The saturation field of the spin-½ Heisenberg cross-coupled ladder with ring exchange

Each cell n ∈ ℤ has spins aₙ and bₙ of length ½ (ħ = 1), and

H = H₀ − h Sᶻ_total, with H₀ = Σₙ [aₙ·aₙ₊₁ + bₙ·bₙ₊₁ + 1.5 aₙ·bₙ + 0.5 (aₙ·bₙ₊₁ + bₙ·aₙ₊₁) − 0.5 R(aₙ, bₙ, bₙ₊₁, aₙ₊₁)],

where R is the cyclic permutation of four spins plus its inverse. Bracket h_sat, the least h at which the polarized state is a ground state.

Bounds, and their ratios to the one-magnon threshold h₁, are rounded outwards (lower ones down, upper ones up). Those ratios and the excesses come from the printed numbers.

The polarized state has ⟨H₀⟩ = 2 × 1/4 + 1.5 × 1/4 + 2 × 0.5 × 1/4 − 0.5 × 2 = 0.125 per cell. A magnon (one spin lowered by a step) of momentum k costs an eigenvalue of h + T, where the Hermitian matrix T has

T_aa = −0.25, T_bb = −0.25, T_ab = −0.25 + 0.5 cos k.

With u = cos k, det(h + T) = (h − 0.5u)(h + 0.5u − 0.5). This is h(h − 0.5) at k = 0 and (h − 1)(h + 0.5) at k = π. Over all k, the largest root in h occurs at k = π. Below it a magnon lowers the energy, so h_sat ≥ h₁ = 1, where det(h + T) = −0.25(u − 2)(u + 1).

N magnons that change H₀ by E prove h_sat ≥ −E/N. On Bloch sums of the magnon pairs a₁b₁, a₁a₂, a₁b₂ and b₁a₂ with momentum 0, H₀ changes by [[−1, −0.5, 1, 1], [−0.5, −0.5, 0.25, 0.25], [1, 0.25, −1, −1], [1, 0.25, −1, −1]], with lowest level at most −3.1275, so h_sat ≥ 1.5637, above h₁. Each row below limits the span from the first magnon to the last, in sites ordered a₁, b₁, a₂, …, which cramps the larger N.

N | greatest span | states | momentum | mean span | h_sat ≥ | above h₁?
2 | 48 | 96 | 0 | 1.7 | 1.6509 | yes
3 | 24 | 552 | 0 | 4.2 | 1.5684 | yes
4 | 16 | 1120 | 0 | 6.4 | 1.7217 | yes
5 | 12 | 990 | 0 | 8.1 | 1.7616 | yes
6 | 12 | 1584 | 0 | 10.0 | 1.8037 | yes

The six magnons favour a₁b₂a₃b₄a₅b₆ (4.1%), b₁a₂b₃a₄b₅a₆ (4.0%) and a₁b₂a₃b₄b₅a₆ (2.9%), with the rest spread over other configurations. A matrix-product state of bond dimension 16 has ⟨H₀⟩ ≤ −1.94527 and ⟨Sᶻ⟩ ≥ 0.00000 per cell, which gives h_sat ≥ (0.125 + 1.94527)/(1 − 0.00000) ≥ 2.0702.

From above, H is the sum of the translates of

K = a₁·a₂ + b₁·b₂ + (3/4) (a₁·b₁ + a₂·b₂) + (1/2) (a₁·b₂ + b₁·a₂) − (1/2) R(a₁, b₁, b₂, a₂) − h[(1/2) (aᶻ₁ + aᶻ₂ + bᶻ₁ + bᶻ₂)],

whose polarized state lies below all its states with 1, 2, 3 and 4 magnons beyond h ≈ 1.000, 2.642, 0.333 and 0.000, so h_sat ≤ 2.642. Longer runs of sites, and added terms that cancel between translates, give these upper bounds:

best cluster tried of each length | equal shares | best terms added | excess over 2.0702 | time
a₁…b₂ | 2.642 | 2.642 | 28% | 0.05 s
a₁…a₃ | 2.972 | 2.193 | 5.9% | 0.07 s
a₁…b₃ | 2.239 | 2.092 | 1.1% | 0.1 s
a₁…a₄ | 2.526 | 2.086 | 0.76% | 0.1 s
a₁…b₄ | 2.196 | 2.086 | 0.76% | 0.3 s
a₁…a₅ | 2.409 | 2.0718 | 0.077% | 3 s

So 2.0702 ≤ h_sat ≤ 2.0718, which is 2.0 to 2.1 times h₁. The lower bound comes from the matrix-product state, and the upper from the row a₁…a₅, by separate certificates that are not printed.